Onsager's bound for Ce¹¹⁺

In atomic units and in the continuum, 47 electrons around a fixed charge 58 have H = Σ (pᵢ²/2 − 58/rᵢ) + Σ 1/rᵢⱼ, with 1081 pairs. Bound the lowest energy E.

Final and intermediate bounds are rounded outwards (lower ones down, upper ones up), with their coefficients rounded in the safe direction. Gaps and percentages come from the printed numbers.

1. Bare shells. The repulsion is positive and can be dropped. The levels −1682/n², with 2n² places each, fill as 2, 8, 18, 19, so E ≥ −1682·(2 + 8/4 + 18/9 + 19/16) = −96715/8 ≥ −12090.

2. Screened shells. Let v = δ/(e^(δr) − 1). Lowering the centrifugal 1/r² to v² + δv makes −58v solvable (Eckart), with levels −(58/n − nδ/2)²/2 for all ℓ < n. Once n²δ ≥ 116 a level counts as 0, which is higher. Their filled sum is at least
S = −(58 − δ/2)² − 4(29 − δ)² − 9(58/3 − 3δ/2)² − (19/2)(29/2 − 2δ)² = −96715/8 + 1363δ − 125δ²/2.
A cloud with potential Q(1/r − v) turns p²/2 − 58/r into Q/58 of the screened operator plus 1 − Q/58 of the bare one, and each is filled separately.

3. Onsager's inequality. The kernel (1 − e^(−μr))/r < 1/r is positive definite, and completing its square about a potential u(r)/r with u(0) = 0 gives Σ 1/rᵢⱼ ≥ Σ u(rᵢ)/rᵢ − ½∫(u′² + u″²/μ²)dr − 47μ/2. For u = Q(1 − rv) the integral term is Q²(δ + δ³/(5μ²))(15 − π²)/36, and (15 − π²)/36 < 1/7. The best μ/δ is near (4Q²/1645)^(1/3). Here and below, the rows show the best Q from a scan of integers, and a few others.
Q = 23, μ = 1.1δ: E ≥ (23/58)S − (35/58)·12090 − (529/7 + 529/(35·1.1²) + 47·1.1/2)δ ≥ −12090 + 426.5δ − 24.79δ², at least −10256 for δ = 8.6.
Q = 35, μ = 1.4δ: E ≥ (35/58)S − (23/58)·12090 − (1225/7 + 1225/(35·1.4²) + 47·1.4/2)δ ≥ −12090 + 596.7δ − 37.72δ², at least −9731 for δ = 7.9.
Q = 47, μ = 1.8δ: E ≥ (47/58)S − (11/58)·12090 − (2209/7 + 2209/(35·1.8²) + 47·1.8/2)δ ≥ −12090 + 727.1δ − 50.65δ², at least −9481 for δ = 7.2.
Q = 54, μ = 1.9δ: E ≥ (27/29)S − (2/29)·12090 − (2916/7 + 2916/(35·1.9²) + 47·1.9/2)δ ≥ −12090 + 784.6δ − 58.19δ², at least −9446 for δ = 6.7.

4. A trial state. For this bound, take the filling 1s² 2p⁶ 2s² 3d¹⁰ 3s² 3p⁶ 4f¹⁴ 4s² 4p³, which needn't be the atom's own. Average over determinants and drop exchange. By Newton's theorem each pair repels by at most ⟨1/r⟩ of its later member, so each subshell sees a point charge Z* and can be hydrogenic. Within a nodeless one there is a further factor 1 − C(4n, 2n)/16ⁿ, at most 5/8 for 1s, 0.73 for 2p, 0.78 for 3d and 0.81 for 4f. Some combination of hydrogenic 2p, 3p and 4p is orthogonal to the 2p and 3p already chosen, and serves as 4p with energy at most −Z*²/32; likewise for 2s, 3s, 3p and 4s.
1s²: Z* = 58 − 5/16 = 57.6875, energy −2·57.6875²/2 ≤ −3327
2p⁶: Z* = 58 − 2 − 2.5·0.73 = 54.175, energy −6·54.175²/8 ≤ −2201
2s²: Z* = 58 − 8 − 0.5 = 49.5, energy −2·49.5²/8 ≤ −612
3d¹⁰: Z* = 58 − 10 − 4.5·0.78 = 44.49, energy −10·44.49²/18 ≤ −1099
3s²: Z* = 58 − 20 − 0.5 = 37.5, energy −2·37.5²/18 ≤ −156
3p⁶: Z* = 58 − 22 − 2.5 = 33.5, energy −6·33.5²/18 ≤ −374
4f¹⁴: Z* = 58 − 28 − 6.5·0.81 = 24.735, energy −14·24.735²/32 ≤ −267
4s²: Z* = 58 − 42 − 0.5 = 15.5, energy −2·15.5²/32 ≤ −15
4p³: Z* = 58 − 44 − 1 = 13, energy −3·13²/32 ≤ −15
The sum gives E ≤ −8066.

Result: −9446 ≤ E ≤ −8066. Relative to the trial state's total binding, 8066, the gaps are 49.9% (no repulsion) and 17.1% (Onsager). Screening with Q = 54 closes 65.7% of the first gap.

Uncertified slack: at Q = 54 and δ = 6.7 the true one-particle levels are 1s² −1506.3, 2s² −260.5, 2p⁶ −257.1, 3s² −52.8, 3p⁶ −49.8, 3d¹⁰ −43.4, 4s² −6.1, 4p⁶ −4.4, 5s² −1.5, 4d⁹ −1.4. They sum to about −5969, against (27/29)S − (2/29)·12090 ≈ −6199, so step 2 loses 230. A numerical mean field with exchange gives −8536, which is 470 below the trial bound. That leaves 680 of the gap 1380 to Onsager's step and that estimate's own error.

Second case. Onsager's bound for Yb²³⁺. 47 electrons around a fixed charge 70 have H = Σ (pᵢ²/2 − 70/rᵢ) + Σ 1/rᵢⱼ, with 1081 pairs.

1. Bare shells. The levels −2450/n², with 2n² places each, fill as 2, 8, 18, 19, so E ≥ −2450·(2 + 8/4 + 18/9 + 19/16) = −140875/8 ≥ −17610.

2. Screened shells. Their filled sum is at least
S = −(70 − δ/2)² − 4(35 − δ)² − 9(70/3 − 3δ/2)² − (19/2)(35/2 − 2δ)² = −140875/8 + 1645δ − 125δ²/2.

3. Onsager's inequality. The kernel (1 − e^(−μr))/r < 1/r is positive definite, and completing its square about a potential u(r)/r with u(0) = 0 gives Σ 1/rᵢⱼ ≥ Σ u(rᵢ)/rᵢ − ½∫(u′² + u″²/μ²)dr − 47μ/2. The best μ/δ is near (4Q²/1645)^(1/3).
Q = 23, μ = 1.1δ: E ≥ (23/70)S − (47/70)·17610 − (529/7 + 529/(35·1.1²) + 47·1.1/2)δ ≥ −17610 + 426.5δ − 20.54δ², at least −15399 for δ = 10.
Q = 35, μ = 1.4δ: E ≥ (1/2)S − (1/2)·17610 − (1225/7 + 1225/(35·1.4²) + 47·1.4/2)δ ≥ −17610 + 596.7δ − 31.25δ², at least −14762 for δ = 9.5.
Q = 47, μ = 1.8δ: E ≥ (47/70)S − (23/70)·17610 − (2209/7 + 2209/(35·1.8²) + 47·1.8/2)δ ≥ −17610 + 727.1δ − 41.97δ², at least −14461 for δ = 8.7.
Q = 54, μ = 1.9δ: E ≥ (27/35)S − (8/35)·17610 − (2916/7 + 2916/(35·1.9²) + 47·1.9/2)δ ≥ −17610 + 784.6δ − 48.22δ², at least −14419 for δ = 8.1.

4. A trial state.
1s²: Z* = 70 − 5/16 = 69.6875, energy −2·69.6875²/2 ≤ −4856
2p⁶: Z* = 70 − 2 − 2.5·0.73 = 66.175, energy −6·66.175²/8 ≤ −3284
2s²: Z* = 70 − 8 − 0.5 = 61.5, energy −2·61.5²/8 ≤ −945
3d¹⁰: Z* = 70 − 10 − 4.5·0.78 = 56.49, energy −10·56.49²/18 ≤ −1772
3s²: Z* = 70 − 20 − 0.5 = 49.5, energy −2·49.5²/18 ≤ −272
3p⁶: Z* = 70 − 22 − 2.5 = 45.5, energy −6·45.5²/18 ≤ −690
4f¹⁴: Z* = 70 − 28 − 6.5·0.81 = 36.735, energy −14·36.735²/32 ≤ −590
4s²: Z* = 70 − 42 − 0.5 = 27.5, energy −2·27.5²/32 ≤ −47
4p³: Z* = 70 − 44 − 1 = 25, energy −3·25²/32 ≤ −58
The sum gives E ≤ −12514.

Result: −14419 ≤ E ≤ −12514. Relative to the trial state's total binding, 12514, the gaps are 40.7% (no repulsion) and 15.2% (Onsager). Screening with Q = 54 closes 62.6% of the first gap.

Uncertified slack: at Q = 54 and δ = 8.1 the true one-particle levels are 1s² −2237.6, 2s² −419.0, 2p⁶ −414.9, 3s² −109.7, 3p⁶ −106.0, 3d¹⁰ −98.3, 4s² −30.4, 4p⁶ −27.9, 4d¹⁰ −22.9, 4f¹ −14.5. They sum to about −10113, against (27/35)S − (8/35)·17610 ≈ −10494, so step 2 loses 381. A numerical mean field with exchange gives −13177, which is 663 below the trial bound. That leaves 861 of the gap 1905 to Onsager's step and that estimate's own error.